A lower bound worked in full for Si₃⁻, (3e, 4o)

The model geometry is C2v, with these bond lengths in Å: Si1–Si2, Si2–Si3 2.19. Angle: Si1–Si2–Si3 108°. H is the Coulomb Hamiltonian of 3 electrons in the 4 natural orbitals of a ²A₂ CASSCF/cc-pVTZ solution, with 20 inner orbitals (10 a₁, 1 a₂, 2 b₁, 7 b₂) kept full.

Orbitals (C2v labels; main atomic weights; outer means beyond the valence shells):
1 (b₁): π(Si–Si); Si1/Si3 3p 53%, Si2 3p 45%
2 (a₂): nonbonding π; Si1/Si3 3p 98%
3 (b₁): π*(Si–Si); Si2 3p 53%, Si1/Si3 3p 46%
4 (a₁): outer

With E_pq = Σ_σ a†_pσ a_qσ, and leaving out the constant energy of the nuclei and inner orbitals, H = Σ h_pq E_pq + ½ Σ (pq|rs)(E_pq E_rs − δ_qr E_ps). The integrals below, rounded to whole millihartrees (mEh), define this finite model, whose lower bounds say nothing about the continuum. Those not related to them by permutation symmetry are zero.
h₁₁ = −558, h₂₂ = −445, h₃₃ = −361, h₄₄ = −220, h₁₃ = 28
(11|11) = 258, (22|22) = 241, (33|33) = 254, (44|44) = 278, (11|22) = 228, (11|33) = 249, (11|44) = 261, (22|33) = 223, (22|44) = 217, (33|44) = 247
(12|12) = 62, (13|13) = 50, (14|14) = 48, (23|23) = 52, (24|24) = 12, (34|34) = 22
(11|13) = −25, (12|23) = 52, (13|22) = 20, (13|33) = −26, (13|44) = −38, (14|34) = −21

Enclose its lowest doublet energy E by a trial state and a certificate short enough to check.

Energy bounds are rounded outwards (lower ones down, upper ones up), and floors on eigenvalues and the certificate's constant are rounded down. Gaps come from the printed energies.

The determinant Φ with occupations |2100⟩ has E₀ = 2h₁₁ + h₂₂ + (11|11) + 2(11|22) − (12|12) = −909. These orthogonal functions have its spin:
E₂₁E₃₂Φ, with squared norm 2 and coupling to Φ −h₁₃ − (11|13) + 2(12|23) − (13|22) = 81
E₃₁²Φ/2, with coupling to Φ (13|13) = 50, lies −2h₁₁ + 2h₃₃ − (11|11) + (33|33) − 2(11|22) + 2(22|33) + (12|12) − (23|23) = 390 above it
E₄₁²Φ/2, with coupling to Φ (14|14) = 48
On Φ and these, H − E₀ has the lower triangle [0; 81, 512; 50, −74, 390; 48, 21, 22, 724]. The coefficients 1, −0.16, −0.15, −0.06 give E ≤ −909 − 24.9442/1.0773 ≤ −932.15. Full CI, which is numerically exact, gives E ≤ −936.479, so the correlation energy E₀ − E is 27.479 mEh.

On 3 electrons, H is a sum over pairs of K = (h + h′)/2 + v, where h and h′ act on the pair's two electrons and v is their repulsion. A doublet has on average 1.5 singlet and 1.5 triplet pairs. Each costs at least K's lowest eigenvalue for its spin (the D condition). The normalized pair 11 has 2×(−558)/2 + 258 = −300.0, and 12 has (−558 − 445)/2 + 228 ± 62. Here are K's blocks, as rounded lower triangles, each with a floor on its eigenvalues that was proved by exact elimination.
Singlet 11, 13, 22, 33, 44: [−300.0; −15.6, −160.5; 62.0, 73.5, −204.0; 50.0, −17.0, 52.0, −107.0; 48.0, −29.7, 12.0, 22.0, 58.0] ≥ −345.8
Singlet 12, 23: [−211.5; 86.0, −128.0] ≥ −265.4
Singlet 14, 34: [−80.0; −45.0, −21.5] ≥ −104.5
Singlet 24: −103.5
Triplet 12, 23: [−335.5; 18.0, −232.0] ≥ −338.6
Triplet 13: −260.5
Triplet 14, 34: [−176.0; −3.0, −65.5] ≥ −176.1
Triplet 24: −127.5
So E ≥ −1.5×345.8 − 1.5×338.6 = −1026.6, a gap of 328% of the correlation energy.

Holes give the Q condition. The full shell has the Fock elements F₁₁ = −558 + 258 + 2×228 − 62 + 2×249 − 50 + 2×261 − 48 = 1016, F₂₂ = −445 + 241 + 2×228 − 62 + 2×223 − 52 + 2×217 − 12 = 1006, F₃₃ = −361 + 254 + 2×249 − 50 + 2×223 − 52 + 2×247 − 22 = 1207, F₄₄ = −220 + 278 + 2×261 − 48 + 2×217 − 12 + 2×247 − 22 = 1426 and F₁₃ = −90, and the energy tr(h + F) = 3071. Its 5 holes have −F for h and the same repulsion, and form 4 singlet and 6 triplet pairs.
Singlet 11, 13, 22, 33, 44: [−250.0; −3.5, −256.8; 62.0, 73.5, −262.0; 50.0, −4.9, 52.0, −349.5; 48.0, −29.7, 12.0, 22.0, −435.0] ≥ −451.9
Singlet 12, 23: [−215.5; 94.5, −278.3] ≥ −346.5
Singlet 14, 34: [−301.5; −36.5, −389.3] ≥ −402.5
Singlet 24: −379.0
Triplet 12, 23: [−339.5; 9.5, −382.3] ≥ −384.4
Triplet 13: at least −356.8
Triplet 14, 34: [−397.5; 5.5, −433.3] ≥ −434.2
Triplet 24: −403.0
So E ≥ 3071 − 4×451.9 − 6×434.2 = −1341.8, a gap of 1475%.

Subtracting squares first does better. Let γ_pq = ⟨E_pq⟩ and Γ_pq,rs = Σ_στ ⟨a†_pσ a†_qτ a_sτ a_rσ⟩ = Γ_qp,sr = Γ_rs,pq in a real state, so that ⟨H⟩ = Σ h_pq γ_pq + ½ Σ (pr|qs) Γ_pq,rs. ‖B‖² is ⟨B†B⟩ summed over any spin components, P†_pq = a†_p↑a†_q↓ + a†_q↑a†_p↓ (one term if p = q), and σ_pq = a†_p σ a_q with Pauli's matrices.
s₁ = ‖E₁₂ + 0.59E₂₃ + 0.28E₃₂ + 0.19E₂₁‖² = 0.0361γ₁₁ + 1.0784γ₂₂ + 0.3481γ₃₃ + 0.2242γ₁₃ + 1.0361Γ₁₂,₂₁ + 0.4265Γ₂₃,₃₂ + 0.38Γ₁₁,₂₂ + 0.7842Γ₁₂,₂₃ + 1.2864Γ₁₃,₂₂ + 0.3304Γ₂₂,₃₃
s₂ = ‖P†₂₂ + 0.59P†₁₁ + 0.12P†₃₃ + 0.04P†₄₄‖² = 1.3641 − 0.3481γ₁₁ − γ₂₂ − 0.0144γ₃₃ − 0.0016γ₄₄ + 0.17405Γ₁₁,₁₁ + 0.5Γ₂₂,₂₂ + 0.0072Γ₃₃,₃₃ + 0.0008Γ₄₄,₄₄ + 0.59Γ₁₁,₂₂ + 0.0708Γ₁₁,₃₃ + 0.0236Γ₁₁,₄₄ + 0.12Γ₂₂,₃₃ + 0.04Γ₂₂,₄₄ + 0.0048Γ₃₃,₄₄
s₃ = ‖E₁₃ + 0.51E₂₂ + 0.2E₃₁ − 0.53‖² = 0.2809 + 0.04γ₁₁ − 0.2805γ₂₂ + γ₃₃ − 1.272γ₁₃ + 1.04Γ₁₃,₃₁ + 0.2601Γ₂₂,₂₂ + 0.4Γ₁₁,₃₃ + 1.224Γ₁₂,₃₂
s₄ = ‖P†₁₁ − 0.61P†₂₂ + 0.18P†₃₃ + 0.07P†₄₄‖² = 1.4094 − γ₁₁ − 0.3721γ₂₂ − 0.0324γ₃₃ − 0.0049γ₄₄ + 0.5Γ₁₁,₁₁ + 0.18605Γ₂₂,₂₂ + 0.0162Γ₃₃,₃₃ + 0.00245Γ₄₄,₄₄ − 0.61Γ₁₁,₂₂ + 0.18Γ₁₁,₃₃ + 0.07Γ₁₁,₄₄ − 0.1098Γ₂₂,₃₃ − 0.0427Γ₂₂,₄₄ + 0.0126Γ₃₃,₄₄
s₅ = ‖σ₄₄‖² = 3γ₄₄ − 3Γ₄₄,₄₄
s₆ = ‖E₂₃ − 0.61E₁₂ + 0.33E₂₁ − 0.16E₃₂‖² = 0.1089γ₁₁ + 0.3977γ₂₂ + γ₃₃ + 0.66γ₁₃ + 0.481Γ₁₂,₂₁ + 1.0256Γ₂₃,₃₂ − 0.4026Γ₁₁,₂₂ + 0.8552Γ₁₂,₂₃ − 1.3256Γ₁₃,₂₂ − 0.32Γ₂₂,₃₃

In ⟨H⟩ − 88.1s₁ − 56.6s₂ − 43s₃ − 13s₄ − 51.7s₅ − 3.8s₆, these coefficients change:
constant: −1.3641×56.6 − 0.2809×43 − 1.4094×13 ≥ −107.61
γ₁₁: −558 − 0.0361×88.1 + 0.3481×56.6 − 0.04×43 + 13 − 0.1089×3.8 ≈ −530.61
γ₂₂: −445 − 1.0784×88.1 + 56.6 + 0.2805×43 + 0.3721×13 − 0.3977×3.8 ≈ −468.02
γ₃₃: −361 − 0.3481×88.1 + 0.0144×56.6 − 43 + 0.0324×13 − 3.8 ≈ −437.23
γ₄₄: −220 + 0.0016×56.6 + 0.0049×13 − 3×51.7 ≈ −374.95
γ₁₃: 56 − 0.2242×88.1 + 1.272×43 − 0.66×3.8 ≈ 88.44
Γ₁₁,₁₁: 129 − 0.17405×56.6 − 0.5×13 ≈ 112.65
Γ₁₂,₂₁: 62 − 1.0361×88.1 − 0.481×3.8 ≈ −31.11
Γ₁₃,₃₁: 50 − 1.04×43 = 5.28
Γ₂₂,₂₂: 120.5 − 0.5×56.6 − 0.2601×43 − 0.18605×13 ≈ 78.6
Γ₂₃,₃₂: 52 − 0.4265×88.1 − 1.0256×3.8 ≈ 10.53
Γ₃₃,₃₃: 127 − 0.0072×56.6 − 0.0162×13 ≈ 126.38
Γ₄₄,₄₄: 139 − 0.0008×56.6 − 0.00245×13 + 3×51.7 ≈ 294.02
Γ₁₁,₂₂: 62 − 0.38×88.1 − 0.59×56.6 + 0.61×13 + 0.4026×3.8 ≈ 4.59
Γ₁₁,₃₃: 50 − 0.0708×56.6 − 0.4×43 − 0.18×13 ≈ 26.45
Γ₁₁,₄₄: 48 − 0.0236×56.6 − 0.07×13 ≈ 45.75
Γ₁₂,₂₃: 104 − 0.7842×88.1 − 0.8552×3.8 ≈ 31.66
Γ₁₂,₃₂: 40 − 1.224×43 ≈ −12.63
Γ₁₃,₂₂: 104 − 1.2864×88.1 + 1.3256×3.8 ≈ −4.29
Γ₂₂,₃₃: 52 − 0.3304×88.1 − 0.12×56.6 + 0.1098×13 + 0.32×3.8 ≈ 18.74
Γ₂₂,₄₄: 12 − 0.04×56.6 + 0.0427×13 ≈ 10.29
Γ₃₃,₄₄: 22 − 0.0048×56.6 − 0.0126×13 ≈ 21.56
Sharing each, unrounded, among its equal moments gives new integrals, and a new K.
Singlet 11, 13, 22, 33, 44: [−305.31; −4.09, −229.64; 4.59, −3.04, −310.83; 26.45, −5.50, 18.74, −184.47; 45.75, −29.70, 10.29, 21.56, 213.10] ≥ −314.07
Singlet 12, 23: [−302.42; 31.62, −219.10] ≥ −313.07
Singlet 14, 34: [−143.78; −36.89, −137.09] ≥ −177.48
Singlet 24: at least −192.49
Triplet 12, 23: [−240.21; 0.04, −240.15] ≥ −240.23
Triplet 13: at least −240.21
Triplet 14, 34: [−239.78; 5.11, −181.09] ≥ −240.23
Triplet 24: at least −216.49
So E ≥ −107.61 − 1.5×314.07 − 1.5×240.23 = −939.06, a gap of 9.4%, and with the short trial state −939.06 ≤ E ≤ −932.15.

What each square buys, with the weights optimized afresh each time:
square | E ≥ with those up to it | E ≥ with all but it
s₁ | −963.2 | −1008.1
s₂ | −948.1 | −960.3
s₃ | −941.4 | −946.7
s₄ | −939.8 | −939.2
s₅ | −938.5 | −939.7
s₆ | −938.5 | −938.5

A semidefinite program over all squares of aa, a†a† and a†a (DQG) certifies −937.762 (a gap of 4.7%, in 0.07 s). Adding T1 and T2′, the sums of two squares of cubic operators whose three-electron terms cancel, gives −936.480 (exact but for rounding).